Heisenberg network of five spins with a staggered mode

With Pauli matrices X, Y, Z, and no cut-off on the quanta, whose energy is the unit,
H = h + a†a + gV(a + a†), g = 0.2,
h = 0.25(X₁X₂ + Y₁Y₂ + Z₁Z₂ + X₁X₄ + Y₁Y₄ + Z₁Z₄ + X₂X₃ + Y₂Y₃ + Z₂Z₃ + X₂X₅ + Y₂Y₅ + Z₂Z₅ + X₃X₄ + Y₃Y₄ + Z₃Z₄ + X₃X₅ + Y₃Y₅ + Z₃Z₅),
V = Z₁ − Z₂ + Z₃ − Z₄ + Z₅.
Enclose the lowest energy E.

Bounds are rounded outwards (lower ones down, upper ones up). Gaps come from the printed numbers.

h has the lowest level −2.089. With |A|² = A†A, dropping |a + gV|² leaves h − 0.04V² ≥ −2.660, where
V² = 5 − 2(Z₁Z₂ − Z₁Z₃ + Z₁Z₄ − Z₁Z₅ + Z₂Z₃ − Z₂Z₄ + Z₂Z₅ + Z₃Z₄ − Z₃Z₅ + Z₄Z₅).
The bound ignores the commutators
C = [h, V] = i(X₁Y₂ − Y₁X₂ + X₁Y₄ − Y₁X₄ − X₂Y₃ + Y₂X₃ − X₂Y₅ + Y₂X₅ + X₃Y₄ − Y₃X₄),
D = [V, C] = −4(X₁X₂ + Y₁Y₂ + X₁X₄ + Y₁Y₄ + X₂X₃ + Y₂Y₃ + X₂X₅ + Y₂Y₅ + X₃X₄ + Y₃Y₄),
C†C = 10 − 2(Z₁Z₂ + Z₁Z₄ − X₁X₅ − Y₁Y₅ + Z₂Z₃ + Z₂Z₅ + Z₃Z₄ − X₃X₅ − Y₃Y₅) + 4(X₁X₃ + Y₁Y₃ + X₂X₄ + Y₂Y₄) − 2(X₁X₂Y₃Y₄ + X₁Y₂Y₃X₄ + Y₁X₂X₃Y₄ + Y₁Y₂X₃X₄ + X₁X₂Y₄Y₅ − X₁Y₂Y₄X₅ − Y₁X₂X₄Y₅ + Y₁Y₂X₄X₅ + X₂X₃Y₄Y₅ − X₂Y₃X₄Y₅ − Y₂X₃Y₄X₅ + Y₂Y₃X₄X₅) + 4(X₁Y₂X₃Y₄ + Y₁X₂Y₃X₄).

Eigenstates have ⟨[H, Va]⟩ = ⟨(C − V)a − gV²⟩ = 0. Adding cg times this and its adjoint turns the square into |a + g(1 − c)V − gcC|², and leaves h − g²[(1 + c²)V² − c(1 − c)D + c²C†C]. Its lowest level, a lower bound on E for any c, is at least −2.605 at c = 0.1, −2.594 at 0.15, −2.594 at 0.2, −2.604 at 0.25 and −2.627 at 0.3 (near the best of eleven values tried, 10 ms in all). For c = 0.2 the operator is
h − 0.0416V² + 0.0064D − 0.0016C†C = −0.224 + 0.2244(X₁X₂ + Y₁Y₂ + X₁X₄ + Y₁Y₄ + X₂X₃ + Y₂Y₃ + X₂X₅ + Y₂Y₅ + X₃X₄ + Y₃Y₄) + 0.3364(Z₁Z₂ + Z₁Z₄ + Z₂Z₃ + Z₂Z₅ + Z₃Z₄) − 0.0064(X₁X₃ + Y₁Y₃ + X₂X₄ + Y₂Y₄) − 0.0832(Z₁Z₃ + Z₁Z₅ + Z₂Z₄ − Z₄Z₅) − 0.0032(X₁X₅ + Y₁Y₅) + 0.2468(X₃X₅ + Y₃Y₅) + 0.1668Z₃Z₅ + 0.0032(X₁X₂Y₃Y₄ + X₁Y₂Y₃X₄ + Y₁X₂X₃Y₄ + Y₁Y₂X₃X₄ + X₁X₂Y₄Y₅ − X₁Y₂Y₄X₅ − Y₁X₂X₄Y₅ + Y₁Y₂X₄X₅ + X₂X₃Y₄Y₅ − X₂Y₃X₄Y₅ − Y₂X₃Y₄X₅ + Y₂Y₃X₄X₅) − 0.0064(X₁Y₂X₃Y₄ + Y₁X₂Y₃X₄).

The adiabatic bound works with the coordinate q = (a + a†)/2 instead. The zero-point energy of an oscillator of frequency κ gives a†a ≥ (1 − κ²)q² − (1 − κ)/2, and what is left can be minimized at each q. The lowest level of h + 0.4qV is concave in q, so it lies above its chords, and its slope is at most 2 in size. At q = 0, ±0.2, …, ±1.2 it is at least −2.089, −2.239, −2.486, −2.782, −3.107, −3.449, −3.803. With κ = 0.3 the worst piece is −1.739 − 1.71q + 0.91q² − 0.35, at q ≈ 0.940, so E ≥ −2.893. A finer and wider grid gives −2.891 at κ = 0.3, and a coherent state at q = 0.85 gives E ≤ −2.467.

Ritz gives −2.344 with 1 quantum, −2.458 with 2, −2.5169 with 4 and −2.5209473 with 8. From below, E ≥ x if every 32×32 pivot Fₙ = h + n − x − (n + 1)g²VFₙ₊₁⁻¹V is positive, where a completed square shows Fₙ ≥ n/2 for large n. With that and Ritz at 17 quanta, E is in [−2.5209491, −2.5209490] (60 ms). Relative to the shift from h's level (≈ 0.432) the gaps are 32% (square), 17% (commutator) and 86% (adiabatic).

uncertified means | h | V² | D | C†C
lowest level at c = 0 | −1.96 | 17.35 | 18.98 | 13.89
at c = 0.2 | −1.91 | 18.52 | 17.63 | 14.46
Ritz state, with ⟨a†a⟩ ≈ 0.61 | −1.82 | 19.28 | 16.03 | 17.64

As g varies, with the lower bounds on the left:
g | square | commutator (c) | adiabatic (κ) | E | coherent state
0.05 | −2.118 | −2.111 (0.25) | −2.171 (0.9) | [−2.105, −2.104] | −2.091
0.1 | −2.208 | −2.184 (0.2) | −2.321 (0.7) | [−2.160, −2.159] | −2.106
0.15 | −2.379 | −2.330 (0.2) | −2.552 (0.45) | [−2.278, −2.277] | −2.201
0.2 | −2.660 | −2.594 (0.2) | −2.891 (0.3) | [−2.521, −2.520] | −2.467
0.3 | −3.657 | −3.593 (0.1) | −3.988 (0.1) | [−3.535, −3.534] | −3.516
0.4 | −5.261 | −5.218 (0.05) | −5.652 (0.05) | [−5.175, −5.174] | −5.165